An acceptor in a spherical valence band under uniaxial strain

The Luttinger parameters are γ₁ = 1 and γ₂ = γ₃ = 0.2. With spin-3/2 matrices J, in effective atomic units, H = 0.75p² − 0.2(p·J)² − J_z² − 1/r. Enclose E, the lowest level with F_z = L_z + J_z = 1/2 and even parity, in the 3D continuum.

Bounds are rounded outwards (lower ones down, upper ones up). Gaps and percentages come from the printed numbers.

The bands' inverse masses are 0.6 and 1.4. At p = 0 the states J_z = 3/2, 1/2, −1/2, −3/2 have energies −2.25, −0.25, −0.25 and −2.25, so the lowest edge is E₀ = −2.25. The kinetic energy is ½p·Gp for a 12×12 matrix G, whose symmetric choice has eigenvalues 0.2 (×4), 1.2 (×6) and 2 (×2). The momenta commute, so 0.4iε_abc J_c can be added to G_ab for free, which makes them 0.6 (×10) and 3 (×2).

The kinetic energy is at least 0.3p², and the sector's lowest Coulomb level has n = 1, so E ≥ −1/(2·0.6·1²) − 2.25 ≥ −3.08334. From above, the trial function e^(−λr) with nℓ, m, spin = 1s, 0, 1/2 has ⟨H⟩ = 0.5λ² − λ − 0.25, and λ = 1 gives E ≤ −0.75.

To prove E ≥ ε, show that H − ε has no negative eigenvalue. For a share t of the kinetic energy, write H − ε = [t(p² + λ²)/2 − 1/r] + W. The bracket is diagonal in the Sturmians, which are Coulomb functions with the common exponent λ and ⟨1/r⟩ = 1. Its entries are tλn − 1, with n = radial nodes + ℓ + 1, so only the first few are negative. W is a sum of squares ‖Xψ‖². Projecting each Xψ on a few Sturmians can only lower it, and leaves a finite matrix (Bazley–Fox).

Take t = 0.59, λ = 1.45 and ε = −2.87024, so that W = ½p·(G − 0.59)p + diag(0.0000025, 2.0000025, 2.0000025, 0.0000025). Drop the last term, which is positive. Let c₁ to c₇ be ψ's coefficients on (nℓ, m, spin) = (1s, 0, 1/2), (2s, 0, 1/2), (3s, 0, 1/2), (3d, 2, −3/2), (3d, 1, −1/2), (3d, 0, 1/2), (3d, −1, 3/2). The bracket is nonnegative on all others, and on these it gives
  −0.1445c₁² + 0.711c₂² + 1.5665c₃² + 1.5665c₄² + 1.5665c₅² + 1.5665c₆² + 1.5665c₇².
Projected on n ≤ 2, the term in p·(G − t)p adds
  0.2229(c₁ − (√3/3)c₃ + (80√3/123)c₄ − (40√6/123)c₆ + (80√3/123)c₇)²
  + 0.5943(c₄ − 0.8452c₅ + 0.6817c₆ − 0.4760c₇)²
  + 0.01773(c₅ − 0.7211c₆ + 0.6784c₇)²
  + 0.01542(c₆ − 0.5534c₇)²
  + 0.01175(c₇)².
The sum has the diagonal 0.0784, 0.711, 1.64, 2.44, 2.01, 2.01, 2.01. Eliminating c₇ down to c₁ gives the pivots 2.01, 1.93, 1.93, 2.31, 1.62, 0.711, 0.0049. With no negative pivots, E ≥ −2.87024.

Now every square is projected on n ≤ N + 1 and ℓ ≤ max ℓ + 1. The upper bound is Rayleigh–Ritz's on n ≤ N, with its own λ, and both are checked in interval arithmetic.
N | max ℓ | functions | λ | t | lower | upper | gap/binding | seconds, given λ
1 | 0 | 1 | 0.75 | 0.596 | −2.42 | −0.7 | 28 | 0.09
2 | 1 | 2 | 0.6 | 0.59 | −2.36 | −0.7 | 27 | 0.1
3 | 2 | 7 | 0.5 | 0.58 | −2.323 | −2.3085 | 0.24 | 0.2
5 | 4 | 21 | 0.5 | 0.49 | −2.31172 | −2.31129 | 0.0070 | 0.09
7 | 5 | 39 | 0.5 | 0.49 | −2.311554 | −2.311421 | 0.0022 | 0.1
10 | 6 | 82 | 0.5 | 0.49 | −2.3115179 | −2.3115072 | 1.7e-4 | 0.1
14 | 7 | 134 | 0.4 | 0.59 | −2.3115126 | −2.3115080 | 7.5e-5 | 0.2
20 | 8 | 260 | 0.4 | 0.59 | −2.31151111 | −2.31151046 | 1.1e-5 | 0.3
28 | 10 | 468 | 0.4 | 0.59 | −2.31151073 | −2.31151053 | 3.3e-6 | 0.9
34 | 12 | 682 | 0.4 | 0.59 | −2.31151065 | −2.31151053 | 2.0e-6 | 2
The binding energy obeys 0.06151053 ≤ E₀ − E ≤ 0.06151065, and relative gaps use its lower end. The earlier lower bounds fall short of the best upper one by 1250% (heaviest mass) and 908% (the worked projection).

Keeping only the lowest angular momenta, at N = 20 and the same λ, with t searched afresh:
max ℓ | its weight in ψ at N = 34 (uncertified) | lower | upper
0 | 2.3e-4 | none found | −0.7500
2 | 0.9646 | −2.3144 | −2.3093
4 | 0.0343 | −2.31162 | −2.311427
6 | 8.1e-4 | −2.3115138 | −2.3115082

The best Ritz function's moments (uncertified), with the first trial's in brackets, are ⟨1/r⟩ ≈ 0.124 (1.00), ⟨r⟩ ≈ 9.44 (1.50), ⟨p²⟩ ≈ 0.144 (1.00), ⟨J_z⟩ ≈ 1.50 (0.500) and ⟨J_z²⟩ ≈ 2.25 (0.250).

Other levels, bounded the same way:
sector | level | lower | upper | level − E ≥ | ≤
F_z = 3/2, even | 1 | −2.796097 | −2.796055 | −0.484587 | −0.484544
F_z = 3/2, odd | 1 | −2.407831 | −2.407829 | −0.096321 | −0.096318
F_z = 1/2, odd | 1 | −2.370115 | −2.370114 | −0.058605 | −0.058603

The sector's lowest level of H + gJ_z² is concave in g, and its slope is the mean ⟨J_z²⟩. So the chords between lower bounds at ±g and E ≤ −2.31151053 enclose that mean.
g | lower at g | lower at −g | mean ≥ | ≤
0.3 | −1.63686115 | −2.98635111 | 2.24883 | 2.24947
0.03 | −2.24403330 | −2.37898962 | 2.249241 | 2.249303
0.003 | −2.30476284 | −2.31825848 | 2.249230 | 2.249317